Temple and Schur bounds for Fe₄ as a square

All 4 sites are Fe³⁺ (s = 5/2). H = Σ J Sᵢ·Sⱼ over 4 bonds (model values, cm⁻¹):
J = 11 on 3–4
J = 10 on 1–2
J = 8 on 1–4, 2–3
Bound E(S), the lowest energy of total spin S, and find the ground state's spin.

Bounds are rounded outwards (lower ones down, upper ones up), and the squared elements w and the terms of Schur's sum are rounded up. Errors and differences come from the printed numbers.

With S(…) summing spins, H is H₀ = 8 S(1,3)·S(2,4) plus V = 2 S₁·S₂ + 3 S₃·S₄. If S(1,3) and S(2,4) have spins a and b, H₀ has Kambe's levels ε = −4 a(a+1) − 4 b(b+1) + 4 S(S+1). Piece by piece,
  2 S₁·S₂ ≥ −2×(5/2)×(5/2 + 1) = −17.5
  3 S₃·S₄ ≥ −3×(5/2)×(5/2 + 1) = −26.25
So V ≥ −17.5 − 26.25 = −43.75.

By Weyl, a sector's nth level is at least its nth ε − 43.75; ρ is this bound for n = 2. Its first Kambe state has ⟨H⟩ = η ≥ E, where each bond of V adds J × projection factors × the dot product of the groups it joins. V's squared elements w to other states follow from 6j symbols, and only nonzero ones are listed. Temple gives E ≥ η − Σw/(ρ − η) if η < ρ. The Schur complement gives E ≥ L if L < ρ and Σ w/(ε − 43.75 − L) ≤ η − L.

S = 0, 6 multiplets: (a, b) = (5, 5) at ε = −240, (4, 4) at −160, (3, 3) at −96, (2, 2) at −48, …
  η = −240 + 2×(1/2)×(1/2)×(−30) + 3×(1/2)×(1/2)×(−30) = −277.5, and ρ = −203.75.
  To (4, 4) at −160: w = (2 + 3)²×275/144 < 47.75
  Temple: E ≥ −277.5 − 47.75/73.75 ≥ −278.148.
  Schur: L = −278.142 works, as 47.75/74.392 ≤ 0.6419 ≤ 0.642.

S = 1, 15 multiplets: (a, b) = (5, 5) at ε = −232, (4, 5) at −192, (5, 4) at −192, (4, 4) at −152, …
  η = −232 + 2×(1/2)×(1/2)×(−29) + 3×(1/2)×(1/2)×(−29) = −268.25, and ρ = −235.75.
  To (4, 5) at −192: w = (2 − 3)²×3/8 = 0.375
  To (5, 4) at −192: w = (2 − 3)²×3/8 = 0.375
  To (4, 4) at −152: w = (2 + 3)²×11/6 < 45.84
  Temple: E ≥ −268.25 − 46.59/32.5 ≥ −269.684.
  Schur: L = −268.9 works, as 0.375/33.15 + 0.375/33.15 + 45.84/73.15 ≤ 0.0114 + 0.0114 + 0.6267 = 0.6495 ≤ 0.65.

Diagonalization certifies −278.01861 ≤ E(0) ≤ −278.01860. Errors from that upper end, relative to η − E ≈ −277.5 + 278.0186 = 0.5186, with Schur and Ritz keeping the lowest Kambe states exactly:
  Weyl: ≥ −283.75 (1105%)
  Temple: ≥ −278.148 (25%)
  1 state: ≥ −278.142 (24%), ≤ −277.5 (100%)
  2 states: ≥ −278.0197 (0.21%), ≤ −278.0132 (1.0%)
  3 states: ≥ −278.01862 (<0.01%), ≤ −278.01856 (<0.01%)
Second-order perturbation theory, −277.5 − 47.75/80 ≈ −278.097, is too low by 15% of η − E.

For other spins Weyl gives E(2) ≥ −259.75 from (5, 5), E(3) ≥ −235.75 from (5, 5), E(4) ≥ −203.75 from (5, 5), and no less for the rest. So S = 0 is lowest, by between −268.9 + 278.0186 = 9.1186 and −268.25 + 278.01861 = 9.76861 cm⁻¹.